Bazley against Temple for masses 3, 1 and ∞ and charges −1, −1 and 20

In the 3D continuum (ħ = 1), three particles with masses 3, 1 and ∞ and charges −1, −1 and 20 have
H = p₁²/6 + p₂²/2 + 1/r₁₂ − 20/r₁₃ − 20/r₂₃.
E is the bottom of the spectrum, with particle 3 fixed.

Final and intermediate bounds are rounded outwards (lower ones down, upper ones up). Gaps come from the printed bounds.

1. Bazley's projection. Without 1/r₁₂ the ground state is exp(−60r₁₃ − 20r₂₃), at −600 − 200 = −800, and the next level is 150 higher. That alone gives E ≥ −800. The bare ground state has ⟨r₁₂⟩ = 3/120 + 3/40 − (3·60² + 7·60·20 + 3·20²)/(2·80³) = 41/512, so by Cauchy–Schwarz 1/r₁₂ is at least 1/(41/512) times its projector. That lifts this one state and leaves the next level where it is.
E ≥ −800 + min(1/(41/512), 150) = −32288/41 ≥ −787.52. It also shows that H's second level is at least −650.

2. Unscreened exponents. For ψ = exp(−60r₁₃ − 20r₂₃),
Hψ/ψ = −800 + 1/r₁₂.
1/r₁₃ has mean and standard deviation 60, and 1/r₂₃ has 20, independently. Particle 2's cloud has the potential 1/r − (20 + 1/r)e^(−40r), and ⟨1/r₁₂²⟩ = ∫k dk/((1 + k²/14400)(1 + k²/1600))².
⟨1/r₁₂⟩ = 60·20·(60² + 3·60·20 + 20²)/80³ = 17.8125
⟨1/r₁₂²⟩ = 2·1200²·4000/3200² − 8·1200⁴·ln(60/20)/3200³ ≈ 568.828, so Var(1/r₁₂) ≈ 251.54
⟨1/(r₁₂r₁₃)⟩ = 60²·20·100/80² = 1125, so their covariance is about 56.25
⟨1/(r₁₂r₂₃)⟩ = 20²·60·140/80² = 525, so their covariance is about 168.75
H's mean is −800 + 17.8125, between −782.19 and −782.18, so E ≤ −782.18. Its variance, about 251.54, is at most 251.6.
Temple's inequality, mean − variance/(second level − mean), gives E ≥ −782.19 − 251.6/(782.18 − 650) ≥ −784.10.

3. Screened exponents. For ψ = exp(−60r₁₃ − 19r₂₃),
Hψ/ψ = −780.5 − 1/r₂₃ + 1/r₁₂.
1/r₁₃ has mean and standard deviation 60, and 1/r₂₃ has 19, independently.
⟨1/r₁₂⟩ = 60·19·(60² + 3·60·19 + 19²)/79³ ≈ 17.066277
⟨1/r₁₂²⟩ = 2·1140²·3961/3239² − 8·1140⁴·ln(60/19)/3239³ ≈ 524.11288, so Var(1/r₁₂) ≈ 232.86
⟨1/(r₁₂r₁₃)⟩ = 60²·19·98/79² ≈ 1074.0586, so their covariance is about 50.082
⟨1/(r₁₂r₂₃)⟩ = 19²·60·139/79² ≈ 482.41307, so their covariance is about 158.15
H's mean is −780.5 − 19 + 17.066277, between −782.44 and −782.43, so E ≤ −782.43. Its variance, about (19)² + 232.86 − 2·158.15, is at most 277.6.
Temple's inequality gives E ≥ −782.44 − 277.6/(782.43 − 650) ≥ −784.54.

4. Retuned exponents, aimed at Temple's bound. For ψ = exp(−60r₁₃ − 19.6r₂₃),
Hψ/ψ = −792.08 − 0.4/r₂₃ + 1/r₁₂.
1/r₁₃ has mean and standard deviation 60, and 1/r₂₃ has 19.6, independently.
⟨1/r₁₂⟩ = 60·19.6·(60² + 3·60·19.6 + 19.6²)/79.6³ ≈ 17.51592
⟨1/r₁₂²⟩ = 2·1176²·3984.16/3215.84² − 8·1176⁴·ln(60/19.6)/3215.84³ ≈ 550.8484, so Var(1/r₁₂) ≈ 244.04
⟨1/(r₁₂r₁₃)⟩ = 60²·19.6·99.2/79.6² ≈ 1104.699, so their covariance is about 53.744
⟨1/(r₁₂r₂₃)⟩ = 19.6²·60·139.6/79.6² ≈ 507.8351, so their covariance is about 164.52
H's mean is −792.08 − 0.4·19.6 + 17.51592, between −782.41 and −782.40, so E ≤ −782.40. Its variance, about (0.4·19.6)² + 244.04 − 0.8·164.52, is at most 173.9.
Temple's inequality gives E ≥ −782.41 − 173.9/(782.40 − 650) ≥ −783.73.

Result: −783.73 ≤ E ≤ −782.43. Relative to the trial state's total binding, 782.43, the gaps are 2.2% (no repulsion), 0.65% (Bazley), 0.21% (Temple, unscreened exponents), 0.27% (Temple, screened exponents) and 0.17% (Temple, retuned exponents). A large basis gives −782.51 (uncertified), 1.22 above the lower bound and 0.08 below the upper. By Eckart's inequality, the ground state's weight in exp(−60r₁₃ − 19r₂₃) is at least (782.43 − 650)/(783.73 − 650) ≥ 0.9902.

Second case. Three particles with masses 3, 1 and ∞ and charges −1/2, −1 and 20 have
H = p₁²/6 + p₂²/2 + 1/(2r₁₂) − 10/r₁₃ − 20/r₂₃.

1. Bazley's projection. Without 1/(2r₁₂) the ground state is exp(−30r₁₃ − 20r₂₃), at −150 − 200 = −350, and the next level is 225/2 higher. That alone gives E ≥ −350. The bare ground state has ⟨r₁₂⟩ = 3/60 + 3/40 − (3·30² + 7·30·20 + 3·20²)/(2·50³) = 0.0926, so by Cauchy–Schwarz 1/(2r₁₂) is at least (1/2)/0.0926 times its projector.
E ≥ −350 + min((1/2)/0.0926, 225/2) ≥ −344.601. It also shows that H's second level is at least −237.5.

2. Unscreened exponents. For ψ = exp(−30r₁₃ − 20r₂₃),
Hψ/ψ = −350 + 1/(2r₁₂).
1/r₁₃ has mean and standard deviation 30, and 1/r₂₃ has 20, independently. Particle 2's cloud has the potential 1/r − (20 + 1/r)e^(−40r), and ⟨1/r₁₂²⟩ = ∫k dk/((1 + k²/3600)(1 + k²/1600))².
⟨1/r₁₂⟩ = 30·20·(30² + 3·30·20 + 20²)/50³ = 14.88
⟨1/r₁₂²⟩ = 2·600²·1300/500² − 8·600⁴·ln(30/20)/500³ ≈ 380.910, so Var(1/r₁₂) ≈ 159.50
⟨1/(r₁₂r₁₃)⟩ = 30²·20·70/50² = 504, so their covariance is about 57.6
⟨1/(r₁₂r₂₃)⟩ = 20²·30·80/50² = 384, so their covariance is about 86.4
H's mean is −350 + (1/2)·14.88, or −342.56, so E ≤ −342.56. Its variance, about (1/4)·159.50, is at most 39.88.
Temple's inequality, mean − variance/(second level − mean), gives E ≥ −342.56 − 39.88/(342.56 − 237.5) ≥ −342.940.

3. Screened exponents. For ψ = exp(−29.7r₁₃ − 19.8r₂₃),
Hψ/ψ = −343.035 − 0.1/r₁₃ − 0.2/r₂₃ + 1/(2r₁₂).
1/r₁₃ has mean and standard deviation 29.7, and 1/r₂₃ has 19.8, independently.
⟨1/r₁₂⟩ = 29.7·19.8·(29.7² + 3·29.7·19.8 + 19.8²)/49.5³ = 14.7312
⟨1/r₁₂²⟩ = 2·588.06²·1274.13/490.05² − 8·588.06⁴·ln(29.7/19.8)/490.05³ ≈ 373.3301, so Var(1/r₁₂) ≈ 156.32
⟨1/(r₁₂r₁₃)⟩ = 29.7²·19.8·69.3/49.5² = 493.9704, so their covariance is about 56.454
⟨1/(r₁₂r₂₃)⟩ = 19.8²·29.7·79.2/49.5² = 376.3584, so their covariance is about 84.681
H's mean is −343.035 − 0.1·29.7 − 0.2·19.8 + (1/2)·14.7312, between −342.600 and −342.599, so E ≤ −342.599. Its variance, about (0.1·29.7)² + (0.2·19.8)² + (1/4)·156.32 − 0.1·56.454 − 0.2·84.681, is at most 41.01.
Temple's inequality gives E ≥ −342.600 − 41.01/(342.599 − 237.5) ≥ −342.991.

4. Retuned exponents, aimed at Temple's bound. For ψ = exp(−30r₁₃ − 19.9r₂₃),
Hψ/ψ = −348.005 − 0.1/r₂₃ + 1/(2r₁₂).
1/r₁₃ has mean and standard deviation 30, and 1/r₂₃ has 19.9, independently.
⟨1/r₁₂⟩ = 30·19.9·(30² + 3·30·19.9 + 19.9²)/49.9³ ≈ 14.83238
⟨1/r₁₂²⟩ = 2·597²·1296.01/503.99² − 8·597⁴·ln(30/19.9)/503.99³ ≈ 378.5489, so Var(1/r₁₂) ≈ 158.55
⟨1/(r₁₂r₁₃)⟩ = 30²·19.9·69.8/49.9² ≈ 502.0534, so their covariance is about 57.082
⟨1/(r₁₂r₂₃)⟩ = 19.9²·30·79.9/49.9² ≈ 381.2177, so their covariance is about 86.053
H's mean is −348.005 − 0.1·19.9 + (1/2)·14.83238, between −342.579 and −342.578, so E ≤ −342.578. Its variance, about (0.1·19.9)² + (1/4)·158.55 − 0.1·86.053, is at most 35.00.
Temple's inequality gives E ≥ −342.579 − 35.00/(342.578 − 237.5) ≥ −342.913.

Result: −342.913 ≤ E ≤ −342.599. Relative to the trial state's total binding, 342.599, the gaps are 2.2% (no repulsion), 0.58% (Bazley), 0.100% (Temple, unscreened exponents), 0.11% (Temple, screened exponents) and 0.092% (Temple, retuned exponents). A large basis gives −342.622 (uncertified). By Eckart's inequality, the ground state's weight in exp(−29.7r₁₃ − 19.8r₂₃) is at least (342.599 − 237.5)/(342.913 − 237.5) ≥ 0.9970.

Third case. Three particles with masses 3, 1 and ∞ and charges −3/4, −1 and 20 have
H = p₁²/6 + p₂²/2 + 3/(4r₁₂) − 15/r₁₃ − 20/r₂₃.

1. Bazley's projection. Without 3/(4r₁₂) the ground state is exp(−45r₁₃ − 20r₂₃), at −675/2 − 200 = −1075/2, and the next level is 150 higher. That alone gives E ≥ −537.5. The bare ground state has ⟨r₁₂⟩ = 3/90 + 3/40 − (3·45² + 7·45·20 + 3·20²)/(2·65³) ≤ 0.08362, so by Cauchy–Schwarz 3/(4r₁₂) is at least (3/4)/0.08362 times its projector.
E ≥ −1075/2 + min((3/4)/0.08362, 150) ≥ −528.54. It also shows that H's second level is at least −387.5.

2. Unscreened exponents. For ψ = exp(−45r₁₃ − 20r₂₃),
Hψ/ψ = −537.5 + 3/(4r₁₂).
1/r₁₃ has mean and standard deviation 45, and 1/r₂₃ has 20, independently. Particle 2's cloud has the potential 1/r − (20 + 1/r)e^(−40r), and ⟨1/r₁₂²⟩ = ∫k dk/((1 + k²/8100)(1 + k²/1600))².
⟨1/r₁₂⟩ = 45·20·(45² + 3·45·20 + 20²)/65³ ≈ 16.7956304
⟨1/r₁₂²⟩ = 2·900²·2425/1625² − 8·900⁴·ln(45/20)/1625³ ≈ 495.780525, so Var(1/r₁₂) ≈ 213.687
⟨1/(r₁₂r₁₃)⟩ = 45²·20·85/65² ≈ 814.792899, so their covariance is about 58.9895
⟨1/(r₁₂r₂₃)⟩ = 20²·45·110/65² ≈ 468.639053, so their covariance is about 132.726
H's mean is −537.5 + (3/4)·16.7956304, between −524.91 and −524.90, so E ≤ −524.90. Its variance, about (9/16)·213.687, is at most 120.2.
Temple's inequality, mean − variance/(second level − mean), gives E ≥ −524.91 − 120.2/(524.90 − 387.5) ≥ −525.79.

3. Screened exponents. For ψ = exp(−45r₁₃ − 19.5r₂₃),
Hψ/ψ = −527.625 − 0.5/r₂₃ + 3/(4r₁₂).
1/r₁₃ has mean and standard deviation 45, and 1/r₂₃ has 19.5, independently.
⟨1/r₁₂⟩ = 45·19.5·(45² + 3·45·19.5 + 19.5²)/64.5³ ≈ 16.47421
⟨1/r₁₂²⟩ = 2·877.5²·2405.25/1644.75² − 8·877.5⁴·ln(45/19.5)/1644.75³ ≈ 477.7714, so Var(1/r₁₂) ≈ 206.37
⟨1/(r₁₂r₁₃)⟩ = 45²·19.5·84/64.5² ≈ 797.2958, so their covariance is about 55.956
⟨1/(r₁₂r₂₃)⟩ = 19.5²·45·109.5/64.5² ≈ 450.3772, so their covariance is about 129.13
H's mean is −527.625 − 0.5·19.5 + (3/4)·16.47421, between −525.02 and −525.01, so E ≤ −525.01. Its variance, about (0.5·19.5)² + (9/16)·206.37 − 0.75·129.13, is at most 114.3.
Temple's inequality gives E ≥ −525.02 − 114.3/(525.01 − 387.5) ≥ −525.86.

4. Retuned exponents, aimed at Temple's bound. For ψ = exp(−45r₁₃ − 19.8r₂₃),
Hψ/ψ = −533.52 − 0.2/r₂₃ + 3/(4r₁₂).
1/r₁₃ has mean and standard deviation 45, and 1/r₂₃ has 19.8, independently.
⟨1/r₁₂⟩ = 45·19.8·(45² + 3·45·19.8 + 19.8²)/64.8³ ≈ 16.66763
⟨1/r₁₂²⟩ = 2·891²·2417.04/1632.96² − 8·891⁴·ln(45/19.8)/1632.96³ ≈ 488.5699, so Var(1/r₁₂) ≈ 210.76
⟨1/(r₁₂r₁₃)⟩ = 45²·19.8·84.6/64.8² = 807.8125, so their covariance is about 57.769
⟨1/(r₁₂r₂₃)⟩ = 19.8²·45·109.8/64.8² = 461.3125, so their covariance is about 131.29
H's mean is −533.52 − 0.2·19.8 + (3/4)·16.66763, between −524.98 and −524.97, so E ≤ −524.97. Its variance, about (0.2·19.8)² + (9/16)·210.76 − 0.3·131.29, is at most 94.85.
Temple's inequality gives E ≥ −524.98 − 94.85/(524.97 − 387.5) ≥ −525.67.

Result: −525.67 ≤ E ≤ −525.01. Relative to the trial state's total binding, 525.01, the gaps are 2.4% (no repulsion), 0.67% (Bazley), 0.15% (Temple, unscreened exponents), 0.16% (Temple, screened exponents) and 0.13% (Temple, retuned exponents). A large basis gives −525.06 (uncertified). By Eckart's inequality, the ground state's weight in exp(−45r₁₃ − 19.5r₂₃) is at least (525.01 − 387.5)/(525.67 − 387.5) ≥ 0.9952.